How low can the lattice energy of rigid-ion NaVO₃ be, over all crystal structures?

Ions are modelled as classical hard spheres with central point charges: Na⁺ of radius 1 Å, V⁵⁺ of radius 0.45 Å and O²⁻ of radius 1.4 Å. Two ions that don't overlap have the energy Z_i Z_j/r, with r in Å, so the unit is e²/(4πε₀ Å), about 14.4 eV. The radii only define a model, which needn't reproduce a real compound. Bound E₀, the infimum of the Ewald energy per formula unit over all periodic arrangements with the composition NaVO₃, at any density and with any cell.

Bounds are rounded outwards (lower ones down, upper ones up). Gaps come from the printed bounds.

Onsager spreads each charge over its ion's surface. By Newton's theorem no pair energy changes, and the total with the self-energies Z²/(2R) is a nonnegative field energy. So E₀ ≥ −(1/1 + 25/0.45 + 12/1.4)/2 ≈ −(1 + 55.5556 + 8.5714)/2 ≥ −32.6. Shells of like sign may overlap, since that only lowers their repulsion. So the cations' shells can grow by δ if the anions' shrink by δ. The best δ solves 1/(1 + δ)² + 25/(0.45 + δ)² = 12/(1.4 − δ)², and δ = 0.65 gives E₀ ≥ −(1/1.65 + 25/1.1 + 12/0.75)/2 ≈ −(0.6061 + 22.7273 + 16)/2 ≥ −19.67.

The contact distances are Na–Na 2, Na–V 1.45, Na–O 2.4, V–V 0.9, V–O 1.85, O–O 2.8, and the radius ratios are 0.71 and 0.32. Each structure type (or its antitype) below has its free parameters tuned within a range and is shrunk until ions touch. Only the nearest shells are listed.
type | O around Na | O around V | touching, to 0.5% | volume (Å³) | E, at most
tilted perovskite (c/a = 2.5) | 3 at 2.41, 6 at 2.80 | 6 at 1.98, 6 at 4.14 | Na–O, O–O | 59.4 | −14.81
cubic perovskite | 12 at 2.80, 24 at 4.85 | 6 at 1.98, 24 at 4.43 | O–O | 62.1 | −14.78
ilmenite (c/a = 3.49) | 6 at 2.40, 3 at 3.63 | 3 at 1.85, 3 at 2.19 | Na–O, V–O, O–O | 62.3 | −14.21
BaNiO₃ (c/a = 0.7) | 6 at 3.23, 6 at 3.35 | 6 at 1.99, 6 at 3.86 | O–O | 89.8 | −13.14
The first is R-3c (hexagonal axes) with a = 5.479 and c/a = 2.504, Na at (0, 0, 1/4), V at (0, 0, 0), O at (0.439, 0, 1/4).
The tilted perovskite type lies 4.86 above the better smearing bound. No shells overlap in it, so all of that is field energy.

More generally, replace each pair energy by a smooth h_ij(r) that is no larger beyond contact. If the matrix of Fourier transforms ĥ_ij(k) is positive semidefinite, the sum of h over all pairs and self-pairs is a sum of squares over k, so E₀ ≥ −[h_NaNa(0) + h_VV(0) + 3h_OO(0)]/2. A semidefinite program takes h_ij as a Gaussian-smoothed pair energy plus a polynomial in r² times a Gaussian, and interval arithmetic verifies it. Its dual is the relaxed optimum, a set of neighbour shells (uncertified, and counted only above 0.02 neighbours) that no crystal need have. Gaps are relative to the best lattice energy found.
method | O touching Na | O touching V | h_NaNa(0), h_VV(0), h_OO(0) | lower bound | gap | seconds (per Gaussian width)
ionic radii | – | – | 1.000, 55.556, 2.857 | −32.6 | 120% | –
shifted radii | – | – | 0.606, 22.727, 5.333 | −19.67 | 33% | –
degree 3 | 0.29 | 7.04 | 0.478, 15.905, 5.461 | −16.39 | 11% | 2.1
degree 7 | 1.17 | 6.44 | 0.482, 16.335, 5.065 | −16.01 | 8.1% | 2.5
degree 15 | 1.21 | 6.38 | 0.480, 16.297, 5.058 | −15.98 | 7.9% | 5.4
degree 23 | 1.21 | 6.38 | 0.480, 16.299, 5.057 | −15.98 | 7.9% | 10
So −15.98 ≤ E₀ ≤ −14.81.

nearest shells | relaxed optimum | tilted perovskite type
Na around Na | 4.42 at 5.49, 3.05 at 6.83 | 6 at 3.90, 6 at 5.48
V around Na | 1.56 at 4.01, 1.18 at 6.25 | 6 at 3.36, 2 at 3.43
O around Na | 1.21 at 2.40, 3.73 at 4.34 | 3 at 2.41, 6 at 2.80
V around V | 8.88 at 3.48, 5.42 at 4.29 | 6 at 3.90, 6 at 5.48
O around V | 6.38 at 1.85, 25.1 at 3.79 | 6 at 1.98, 6 at 4.14
O around O | 12.4 at 2.80, 12.5 at 4.26 | 8 at 2.80, 2 at 3.47
Without the hard cores between like charges, the bound falls to −17.62, and the optimum has O–O pairs at 2.01.